Bottom of the lowest band, from local energies, in a hexagonal lattice with space group P3

A particle in the infinite continuum has H = −∇² + V, where

V = 0.3 C₁ + 0.2 C₂ − 0.1 C₃
C₁ = cos z
C₂ = sin(x + z) − sin(y − z) − sin(x − y − z)
C₃ = sin(2x − y) − sin(x − 2y) − sin(x + y)

The coordinates are the phases bᵢ·r of the cell's reciprocal basis, so ∇² = ∂x² + ∂x∂y + ∂y² + 0.5∂z², with energies in units of ħ²b₁²/2m. Reciprocal vectors G = (h, j, l) have integer entries, and |G|² = h² + hj + j² + 0.5l². Bound the least energy E₀, which is measured from V's mean.

Bounds and percentage ranges are rounded outwards (lower limits down, upper ones up). Percentages come from the printed numbers.

Term by term V ≥ −(0.3×1 + 0.2×3 + 0.1×3) = −1.2, and subdividing the cell proves V ≥ v = −0.873. To improve on E₀ ≥ −0.873, write H = (∇ + ∇S)†·(∇ + ∇S) + ε, with S real and periodic. Here ε = V + ∇²S − |∇S|² is the local energy of exp(−S). The first term is nonnegative and annihilates exp(−S), so min ε ≤ E₀ ≤ max ε (Barta).

Build S from C₁, C₂ and C₃. Each symmetrized wave C below has −∇²C = tC, so its coefficient in ∇Cᵢ·∇Cⱼ is that in CᵢCⱼ times (tᵢ + tⱼ − t)/2.

wave | t | size at most
C₁ | 0.5 | 1
C₂ | 1.5 | 3
C₃ | 3 | 3
C₄ = sin x − sin y − sin(x − y) | 1 | 3
C₅ = cos 2z | 2 | 1
C₆ = cos(2x − y) + cos(x − 2y) + cos(x + y) | 3 | 3
C₇ = sin(x + 2z) − sin(y − 2z) − sin(x − y − 2z) | 3 | 3
C₈ = cos(x − 2z) + cos(y + 2z) + cos(x − y + 2z) | 3 | 3
C₉ = sin(2x − y + z) − sin(x − 2y − z) − sin(x + y − z) | 3.5 | 3
C₁₀ = sin(2x − y − z) − sin(x − 2y + z) − sin(x + y + z) | 3.5 | 3
C₁₁ = cos(2x + 2z) + cos(2y − 2z) + cos(2x − 2y − 2z) | 6 | 3
C₁₂ = cos(3x − y + z) + cos(2x − 3y − z) + cos(x + 2y − z) | 7.5 | 3
C₁₃ = cos(3x − 2y − z) + cos(2x + y + z) + cos(x − 3y + z) | 7.5 | 3
C₁₄ = cos 3x + cos 3y + cos(3x − 3y) | 9 | 3
C₁₅ = cos(4x − 2y) + cos(2x − 4y) + cos(2x + 2y) | 12 | 3

C₁² = 1/2 + (1/2) C₅, so |∇C₁|² = 1/4 − (1/4) C₅
C₁C₂ = (1/2) C₄ + (1/2) C₇, so ∇C₁·∇C₂ = (1/4) C₄ − (1/4) C₇
C₁C₃ = (1/2) C₉ + (1/2) C₁₀, so ∇C₁·∇C₃ = 0
C₂² = 3/2 + C₆ − C₈ − (1/2) C₁₁, so |∇C₂|² = 9/4 + (3/4) C₁₁
C₂C₃ = −(1/2) C₁₂ + (1/2) C₁₃, so ∇C₂·∇C₃ = (3/4) C₁₂ − (3/4) C₁₃
C₃² = 3/2 − C₆ + C₁₄ − (1/2) C₁₅, so |∇C₃|² = 9/2 − (3/2) C₆ − (3/2) C₁₄ + (3/2) C₁₅

For S = s₁C₁ + s₂C₂ + s₃C₃, ε has mean −0.25 s₁² − 2.25 s₂² − 4.5 s₃², and its terms include C₁ times 0.3 − 0.5 s₁, C₂ times 0.2 − 1.5 s₂ and C₃ times −0.1 − 3 s₃.

The coefficients 0.6, 2/15 and −1/30 would make ∇²S cancel V. Tuned for a term-by-term estimate, S = 0.1 C₁ + 0.13 C₂ − 0.033 C₃ gives
ε = −0.0454255 + 0.25 C₁ + 0.005 C₂ − 0.001 C₃ − 0.0065 C₄ + 0.0025 C₅ + 0.0016335 C₆ + 0.0065 C₇ − 0.012675 C₁₁ + 0.006435 C₁₂ − 0.006435 C₁₃ + 0.0016335 C₁₄ − 0.0016335 C₁₅.
The waves add up to at most 0.4009 in size, so E₀ ≥ −0.447.

Tuned for the true minimum, S = 0.34 C₁ + 0.11 C₂ − 0.028 C₃ gives
ε = −0.059653 + 0.13 C₁ + 0.035 C₂ − 0.016 C₃ − 0.0187 C₄ + 0.0289 C₅ + 0.001176 C₆ + 0.0187 C₇ − 0.009075 C₁₁ + 0.00462 C₁₂ − 0.00462 C₁₃ + 0.001176 C₁₄ − 0.001176 C₁₅.
Subdivision proves −0.276 ≤ ε ≤ 0.23 everywhere.

Since min ε is concave in S, it can be maximized numerically, and then proved by subdivision. The listed waves join S in order of their terms' sizes in the last ε above. The shortfall is measured from the upper end of −0.1258 ≤ E₀ ≤ −0.1257, which Ritz's method and a Schur complement give in 431 fully symmetric functions (the ground state is positive, so it has that symmetry).

waves in S | rounded coefficients of C₁, C₂, C₃ | E₀ ≥ | relative shortfall | time
C₁, C₂ and C₃ | 0.35, 0.11, −0.029 | −0.276 | 120% | 51 ms
+ C₄, C₇ | 0.42, 0.12, −0.030 | −0.200 | 59% | 0.1 s
+ C₅, C₁₁, C₁₂ | 0.51, 0.12, −0.030 | −0.168 | 34% | 0.3 s
+ C₆, C₈, C₉, C₁₀, C₁₃, C₁₄, C₁₅ | 0.49, 0.13, −0.032 | −0.154 | 23% | 0.6 s
+ 15 more from the previous row's ε | 0.54, 0.13, −0.033 | −0.137 | 9.0% | 0.9 s

Add one wave to C₁, C₂ and C₃ and optimize again, for six of the twelve others. C₄ with a rounded coefficient of −0.040 gives E₀ ≥ −0.209 (removing 45% of the shortfall), C₅ with 0.036 gives −0.248 (19%), C₇ with 0.012 gives −0.214 (41%), C₁₁ with −0.0032 gives −0.230 (31%), C₁₂ with −0.0013 gives −0.251 (17%) and C₁₃ with −0.0013 gives −0.251 (17%).

Second-order perturbation theory gives −0.3²×(1/2)/0.5 − 0.2²×(3/2)/1.5 − 0.1²×(3/2)/3 ≈ −0.1350, which is provably too low, by 7.3% to 7.4% of |E₀|.